Sturmian bounds for H₇⁶⁺ as a piece of the face-centred cubic lattice

Nuclei 1–7, each of charge 1, are fixed at (0,0,1), (0,1,0), (0,1,2), (1,1,1), (2,0,1), (2,1,0) and (2,2,1), in units of 2/√2. An electron in ℝ³, at distances r₁, …, r₇ from them, has H = −½Δ − 1/r₁ − … − 1/r₇ in atomic units. We enclose its ground energy E.

Bounds are rounded outwards (lower ones down, upper ones up), and the ratios Mv/v up for E's lower bound and down for its upper one. Gaps and percentages of −E come from the printed bounds.

The point group C₂ makes the sites within {1,6}, {2,5} and {3,7} equivalent. The table gives the distances Rᵢⱼ, the potential of the other charges Zⱼ, and ⟨H⟩ (rounded up) in each nucleus's own 1s orbital. Distances, overlaps and matrices are shown rounded, but used unrounded.
site | to 1 | to 2 | to 3 | to 4 | to 5 | to 6 | to 7 | Σ Zⱼ/Rᵢⱼ | 1s energy
1 | 0 | 2 | 2 | 2 | 2.83 | 3.46 | 4 | 2.39 | −2.80
2 | 2 | 0 | 2.83 | 2 | 3.46 | 2.83 | 3.46 | 2.28 | −2.71
3 | 2 | 2.83 | 0 | 2 | 3.46 | 4 | 3.46 | 2.18 | −2.61
4 | 2 | 2 | 2 | 0 | 2 | 2 | 2 | 3.00 | −3.33
Site 4 gives E ≤ −3.33, and merging all 7 units of charge gives E ≥ −24.5.

In the inner product of −½Δ + k²/2, k/rᵢ = Σₙ Pᵢₙ/n, where Pᵢₙ projects on the n² Sturmians of shell n about site i (hydrogen orbitals, all with exponent k). So H ≥ −k²/2 exactly when K = Σ ZᵢPᵢₙ/n is at most k (Birman–Schwinger). Past shell N, replacing 1/n by 1/(N+1) raises K and gives a lower bound on E, while replacing it by 0 gives an upper bound. As Σₙ Pᵢₙ = 1, either leaves a finite matrix.

For N = 1, K ≤ 3.5 + ½Σ ZᵢPᵢ₁, and that sum's nonzero eigenvalues are those of Mᵢⱼ = S(Rᵢⱼ)Zⱼ, with the overlap S(R) = (1+kR)e^(−kR). For a positive v, the top one lies between the least and greatest (Mv)ᵢ/vᵢ (Collatz–Wielandt). At k = 4.1, S(2) = 0.0025 and the rest are under 0.0005. With v = 1 the greatest ratio is 1.016. So K ≤ 3.5 + 1.016/2 ≤ 4.1, and E ≥ −8.405.
For the upper bound, K ≥ Σ ZᵢPᵢ₁. At k = 1.6, S(2) = 0.171, S(2.83) = 0.060, S(3.46) = 0.026 and S(4) = 0.012. Here are M, with its columns summed over equivalent sites, and a v:
M | 1,6 | 2,5 | 3,7 | 4 | v | Mv/v
1 | 1.026 | 0.231 | 0.183 | 0.171 | 6 | 1.627
2 | 0.231 | 1.026 | 0.085 | 0.171 | 5 | 1.696
3 | 0.183 | 0.085 | 1.026 | 0.171 | 5 | 1.639
4 | 0.342 | 0.342 | 0.342 | 1 | 9 | 1.608
So K reaches 1.608 ≥ 1.6, and E ≤ −1.28.

More shells, with k tuned, give these bounds in interval arithmetic. Only functions invariant under C₂ are needed, as the ground state is positive.
N | functions | tail 7/(N+1) | lower | upper | gap/(−E) | time
1 | 4 | 7/2 | −8.02 | −1.31 | 192% | 20 ms
2 | 18 | 7/3 | −4.66 | −2.03 | 75% | 20 ms
3 | 50 | 7/4 | −3.75 | −2.72 | 29% | 20 ms
4 | 106 | 7/5 | −3.57 | −3.22 | 10% | 30 ms
6 | 320 | 1 | −3.522 | −3.482 | 1.1% | 90 ms
8 | 716 | 7/9 | −3.513 | −3.496 | 0.49% | 0.4 s
11 | 1774 | 7/12 | −3.5091 | −3.5025 | 0.19% | 3.6 s
From N = 6 to 11 the gap falls like N^−3.0. The upper bound passes site 4's −3.33 by N = 6. An uncertified Ritz calculation in 337 Gaussians gives −3.5066.

A cut only misprices the weight beyond it. Here, uncertified, are the N = 11 trial state's weights ⟨Pᵢₙ⟩ in percent, the Gaussians' ⟨1/rᵢ⟩ = −∂E/∂Zᵢ, and the same derivative of the N = 2 lower bound.
site | n=1 | 2 | 3 | 4 | 5 | 6 | n>6 | ⟨1/rᵢ⟩ | at N=2
1 | 6.1 | 16.3 | 29.8 | 28.9 | 13.0 | 3.4 | 2.5 | 0.553 | 1.19
2 | 4.6 | 14.5 | 30.7 | 32.6 | 13.4 | 1.9 | 2.3 | 0.531 | 1.11
3 | 2.9 | 10.5 | 26.1 | 33.4 | 18.9 | 4.9 | 3.3 | 0.477 | 1.08
4 | 43.6 | 36.9 | 14.9 | 3.2 | 0.6 | 0.2 | 0.6 | 1.08 | 1.67
So ⟨−½Δ⟩ ≈ −3.507 + 2×0.553 + 2×0.531 + 2×0.477 + 1.08 ≈ 0.70. Cutting only some sites from 8 shells to 2 drops the lower bound from −3.513 to −3.777 for {3,7} (7.5% of −E), −3.720 for {2,5} (5.9%), −3.714 for {1,6} (5.7%) and −3.525 for {4} (0.34%).

Taking one nucleus away, with the others fixed, releases its repulsion less the rise in E:
removed | N | new E | repulsion lost | net energy released
1 | 9 | [−3.038, −3.026] | [2.3922, 2.3923] | [1.909, 1.928]
2 | 7 | [−3.042, −3.020] | [2.2844, 2.2845] | [1.795, 1.824]
3 | 7 | [−3.086, −3.064] | [2.1809, 2.1810] | [1.735, 1.765]
4 | 9 | [−2.668, −2.654] | 3 | [2.144, 2.166]
Losing nucleus 4 provably releases most among these.